Casimir bounds for Cu₁₆ as a ring of 8 with a dangling site on each vertex

All 16 sites are Cu²⁺ (s = 1/2). H = Σ J Sᵢ·Sⱼ over 16 bonds (model values, cm⁻¹):
J = −20 on 1–9, 2–10, 3–11, 4–12, 5–13, 6–14, 7–15, 8–16
J = 10 on 1–2, 1–8, 2–3, 3–4, 4–5, 5–6, 6–7, 7–8
Bound E₀, the lowest of its 65,536 energies, by splitting H into solvable pieces.

Bounds are rounded outwards (lower ones down, upper ones up). Gaps, the slack and its shares come from the printed numbers.

If H is a sum of pieces, E₀ is at least the sum of their lowest eigenvalues. S(A) sums the spins on the sites A, so S(A)² = Σ s(s+1) + 2Σ Sᵢ·Sⱼ. Two such spins of sizes a and b, coupled to c (written a ⊗ b → c), have S(A)·S(B) = [c(c+1) − a(a+1) − b(b+1)]/2. Images are under the 16 symmetries generated by (2 8)(3 7)(4 6)(10 16)(11 15)(12 14) and (1 2 3 4 5 6 7 8)(9 10 11 12 13 14 15 16).

Minimizing each bond, E₀ ≥ −8×10×(1/2)×(1/2 + 1) − 8×20×(1/2)×(1/2) = −100. That would need S₁·S(2,8) = −2×0.75 = −1.5, below its minimum −1.

A star is a site with some of its neighbours. A linear program shares the couplings among stars:
  5 S₁·S(2,8) ≥ −5×(1/2)×(1 + 1) = −5 [8 images]
  −20 S₁·S₉ ≥ −20×(1/2)×(1/2) = −5; likewise S₂·S₁₀, S₃·S₁₁, S₄·S₁₂, S₅·S₁₃, S₆·S₁₄, S₇·S₁₅ and S₈·S₁₆
Pairs in several pieces get their full J: 2×5 = 10 on 1–2 (and pairs equivalent by symmetry). So E₀ ≥ −8×5 − 8×5 = −80.

Any state's mean energy bounds E₀ from above. A collinear state with 2, 4, 6, 8, 10, 12, 14, 16 down satisfies every bond and gives −8×5 − 8×2.5 = −60. In a coupled state Sᵢ acts as gᵢS(A) (projection theorem), with g = 1 at first. Joining A to B adds the energy K times the product S(A)·S(B), where K = Σ J gᵢgⱼ over the bonds between them:
  Align S(1,3,9,11) to 2: g = 1/4, inner bonds −2×20×0.25 = −10.
  Align S(2,10) to 1: g = 1/2, inner bonds −20×0.25 = −5.
  Align S(4,12) to 1: g = 1/2, inner bonds −20×0.25 = −5.
  Align S(5,13) to 1: g = 1/2, inner bonds −20×0.25 = −5.
  Align S(6,8,14,16) to 2: g = 1/4, inner bonds −2×20×0.25 = −10.
  Align S(7,15) to 1: g = 1/2, inner bonds −20×0.25 = −5.
  S(1,3,9,11) with S(2,10), 2 ⊗ 1 → 1: product (2 − 6 − 2)/2 = −3, K = 2×10×(1/4)×(1/2) = 2.5, energy −7.5; g scales by (6 − 3)/2 = 3/2 and −1/2.
  S(1,2,3,9,10,11) with S(5,13), 1 ⊗ 1 → 2: product (6 − 2 − 2)/2 = 1, K = 0, energy 0; g scales by 1/2 and 1/2.
  S(1,2,3,5,9,10,11,13) with S(4,12), 2 ⊗ 1 → 1: product (2 − 6 − 2)/2 = −3, K = 10×(3/16)×(1/2) + 10×(1/4)×(1/2) = 2.1875, energy −6.5625; g scales by (6 − 3)/2 = 3/2 and −1/2.
  S(1…5,9…13) with S(6,8,14,16), 1 ⊗ 2 → 1: product (2 − 2 − 6)/2 = −3, K = 10×(1/4)×(9/32) + 10×(1/4)×(3/8) = 105/64, energy −315/64; g scales by (2 − 3)/2 = −1/2 and 3/2.
  S(1…6,8…14,16) with S(7,15), 1 ⊗ 1 → 0: product (0 − 2 − 2)/2 = −2, K = 2×10×(3/8)×(1/2) = 3.75, energy −7.5.
So E₀ ≤ −2×10 − 4×5 − 2×7.5 − 6.5625 − 315/64 = −4255/64, with S = 0.

method | certified E₀ | relative gap to −70.074
16 bonds | ≥ −100.000 | 43%
+ 32 stars | ≥ −80.000 | 14%
+ mixtures of S(A)², S(B)², S(A)·S(B) on pairs, ≤ 6 connected sites, stars or bicliques (<0.1 s) | ≥ −80.000 | 14%
SDP, ⟨O†O⟩ ≥ 0 for O linear in the spins (13 moments, <0.1 s) | ≥ −180.001 | 157%
SDP, O quadratic (402 moments, 2 s) | ≥ −70.407 | 0.48%
collinear | ≤ −60.000 | 14%
coupled | ≤ −66.484 | 5.1%
matrix-product state (70 multiplets kept, S = 0, 2 s) | ≤ −70.074 | 0

Uncertified ⟨Sᵢ·Sⱼ⟩, averaged over images, in the matrix-product state (coupled state in brackets): −0.392 (−0.331) on 1–2, 0.242 (0.250) on 1–9. The last split's slack, −70.074 + 80 = 9.926, divides among its pieces by how far their means in that state (from unrounded correlations) exceed their minima:
piece | mean | minimum | share with images
5 S₁·S(2,8) | −3.924 | −5 | 87%
−20 S₁·S₉ | −4.836 | −5 | 13%